An interlayer exciton above a metal gate in a magnetic field

The carriers' planes are d = 1 apart, and the nearer is 5 from the gate, so v = 1/√(r² + 1) − 1/√(r² + 121). In excitonic units the relative motion in the continuum plane has H = −½∇² + V, with V = −v + 0.005r² for equal masses and zero pseudomomentum in a field B = 0.2. Enclose E, the lowest level with angular momentum m = 0.

Bounds are rounded outwards (lower ones down, upper ones up), and coefficients so as to raise the parabola. Gaps and percentages come from the printed numbers.

Near 0, v ≈ 10/11, and far out v ≈ 60/r³. Since V ≥ −1/r, the Coulomb level with no nodes, n = 1/2, gives E ≥ −1²/(2·0.5²) = −2. V is concave in r², so it lies below the parabola −0.629 + 0.07908r² that touches at r = 1.6. Its frequency is ω = √0.15816, so E ≤ −0.629 + ω ≤ −0.231.

The positive function ψ = (r + 1.5)^(1.8) exp(−1.2r) has
  Hψ/ψ = V − 0.72 + 2.76/(r + 1.5) − 0.72/(r + 1.5)².
Interval arithmetic shows that this exceeds −0.345 everywhere, so by Barta's theorem E does too.
Some values, each from the unrounded v:
r | r·v | V | parabola | Hψ/ψ
0.05 | 0.0454 | −0.908 | −0.629 | −0.147
0.2 | 0.178 | −0.889 | −0.626 | −0.235
0.4 | 0.335 | −0.837 | −0.616 | −0.304
0.8 | 0.552 | −0.687 | −0.578 | −0.343
1 | 0.617 | −0.612 | −0.550 | −0.343
2 | 0.716 | −0.338 | −0.313 | −0.328
4 | 0.628 | −0.0771 | 0.636 | −0.319
8 | 0.404 | 0.269 | 4.43 | −0.168

Temple's E ≥ ⟨H⟩ − variance/(ρ − ⟨H⟩) needs a floor ρ under all but one level of m = 0. Counting nodes in a staircase below V gives ρ = 0.09. The trial φ = (1 + 0.96r)exp(−0.96r) has Hφ = (0.9216 − 0.442368r)exp(−0.96r) + Vφ, so ⟨H⟩ ≈ 0.1536 − 0.4975 + 0.0181 = −0.3258, the first term being kinetic, with variance 0.00203. Subtracting 0.00203/0.416 gives E ≥ −0.3307.

Lehmann's and Ritz's bounds from (1 + αr)exp(−αr), with a geometric sequence of α chosen afresh in each row. The moments (uncertified) are Ritz's, and the variance is that of the mixture with the highest Temple bound. Gaps are relative to the last ⟨v⟩.
functions | first α | ratio | ⟨r⟩ | ⟨v⟩ | variance | lower | upper | gap/⟨v⟩ | seconds, given the α
1 | 0.96 | – | 1.62 | 0.497 | 0.0020 | −0.3307 | −0.3258 | 0.0096 | 0.02
2 | 1.2 | 1.2 | 1.51 | 0.514 | 6.5e-5 | −0.32770 | −0.32754 | 3.1e-4 | 0.03
3 | 0.75 | 1.5 | 1.52 | 0.513 | 3.4e-5 | −0.327639 | −0.327564 | 1.5e-4 | 0.04
5 | 0.9 | 1.2 | 1.52 | 0.513 | 8.1e-6 | −0.3275911 | −0.3275864 | 9.2e-6 | 0.04
8 | 1 | 1.2 | 1.52 | 0.513 | 3.3e-8 | −0.327587349 | −0.327587315 | 6.6e-8 | 0.07

So −0.327587349 ≤ E ≤ −0.327587315. Half of the variance comes from r < 0.82 with one function, and from r < 5.2 with 8. Relative to ⟨v⟩, the earlier lower bounds fall short of the best upper one by 326% (Coulomb) and 3.4% (Barta).

Some low levels:
m, level | parabola | lower | upper
0, 1 | −0.231 | −0.32759 | −0.32758
1, 1 | 0.0353 | −0.02208 | −0.02207
0, 2 | 0.1897 | 0.09571 | 0.09574
2, 1 | 0.1897 | 0.15984 | 0.15986
1, 2 | 0.3166 | 0.24407 | 0.24409
0, 3 | 0.433 | 0.34532 | 0.34538
So 2p lies at least 0.117 below 2s.